Delsarte–Yudin bounds for 7 particles on the sphere S⁴ with the attractive–repulsive power law r⁴ − 2r³

N = 7 classical particles lie on the unit sphere in ℝ⁵, and r is the chord between two. The energy E sums r⁴ − 2r³ over all 21 pairs, and E₀ is its minimum. Particles may coincide.

Bounds, including those on the energy's second difference in N, are rounded outwards (lower ones down, upper ones up) after allowing for numerical error, which can move even a round value. Gaps and the slack on the trial come from the printed bounds.

Write r⁴ − 2r³ as f(t), with t = x·y = 1 − r²/2. The zonal polynomials of S⁴ are P₁ = t, P₂ = (5t² − 1)/4, P₃ = (7t³ − 3t)/4, P₄ = (21t⁴ − 14t² + 1)/8, P₅ = (33t⁵ − 30t³ + 5t)/8, … By the addition theorem, each structure factor S_k = 1 + (2/7) Σ_pairs P_k(t) is a sum of squares. For h = Σ c_k P_k,
E = 24.5 c₀ − 3.5 h(1) + Σ_pairs (f − h) + 3.5 Σ_(k≥1) c_k S_k,
so E₀ ≥ 24.5 c₀ − 3.5 h(1) if h ≤ f and c₁, c₂, … ≥ 0. Numerically f = −1.30 + 0.312 P₁ + 1.41 P₂ − 0.256 P₃ − 0.0827 P₄ − 0.0360 P₅ − 0.0185 P₆ + … The negative P₃ term rules out h = f.

Linear programs find h, and interval arithmetic proves h ≤ f. The dual optimum (uncertified) gives a particle w partners at each contact point t, and its first negative S_k shows the least degree worth trying next.
degree | t (w) with w ≥ 0.01 | f(t) | lower bound | next S_k ≤ −0.002 (k ≤ 20) | seconds
1 | −0.125 (6) | −1.688 | −35.44 | S₂ = −0.38 | 0.04
2 | −0.2 (5.8), 1 (0.17) | −1.676, 0 | −34.221 | – | 0.07

The best of 300 descents has, numerically, 2 kinds of site (6 + 1). Its pairs lie at t = −0.425 (×6), −0.224 (×6), 0.050 (×9), where f = −1.500, −1.668, −1.628 (at the unrounded t). Its S_k start 0.017, 0.0022, 1.5, 1.2, 0.85, 0.98. Its verified energy gives −34.221 ≤ E₀ ≤ −33.659. Random positions average −27.200, so the correlation energy (the amount that the upper bound saves) is 6.459. Relative to the correlation energy, the gap is 28% at degree 1 and 8.7% at 2.

A short certificate is exactly
h = −1.399 + 0.26 P₁ + 1.13 P₂,
with h ≤ f proved on 13 subintervals. It has h(1) = −0.009 against f(1) = 0, so E₀ ≥ −34.244. Its slack on the trial is 0.585. From unrounded values, the S_k supply 4.1% of that, including S₁ (2.6%). The table shares out the rest, assigning the trial's pairs to the nearest local minimum of f − h.
t | P₁, P₂ | f | h | pairs | share of slack
−0.2 | −0.2, −0.2 | −1.676 | −1.677 | 21 | 95.9%
1 | 1, 1 | 0 | −0.009 | 0 | 0%

The same h gives E₀ ≥ −0.6995N² + 0.0045N for every N.
N | lower | trial's sites × occupancy | upper
5 | −17.465 | 5×1 | −16.874
6 | −25.1550 | 6×1 | −25.1419
7 | −34.244 | 7×1 | −33.659
8 | −44.74 | 1×2 + 6×1 | −43.72
9 | −56.62 | 3×2 + 3×1 | −55.39
With the best bounds for 7, this puts E₀(8) − 2E₀(7) + E₀(6) between −2.6 and −0.4.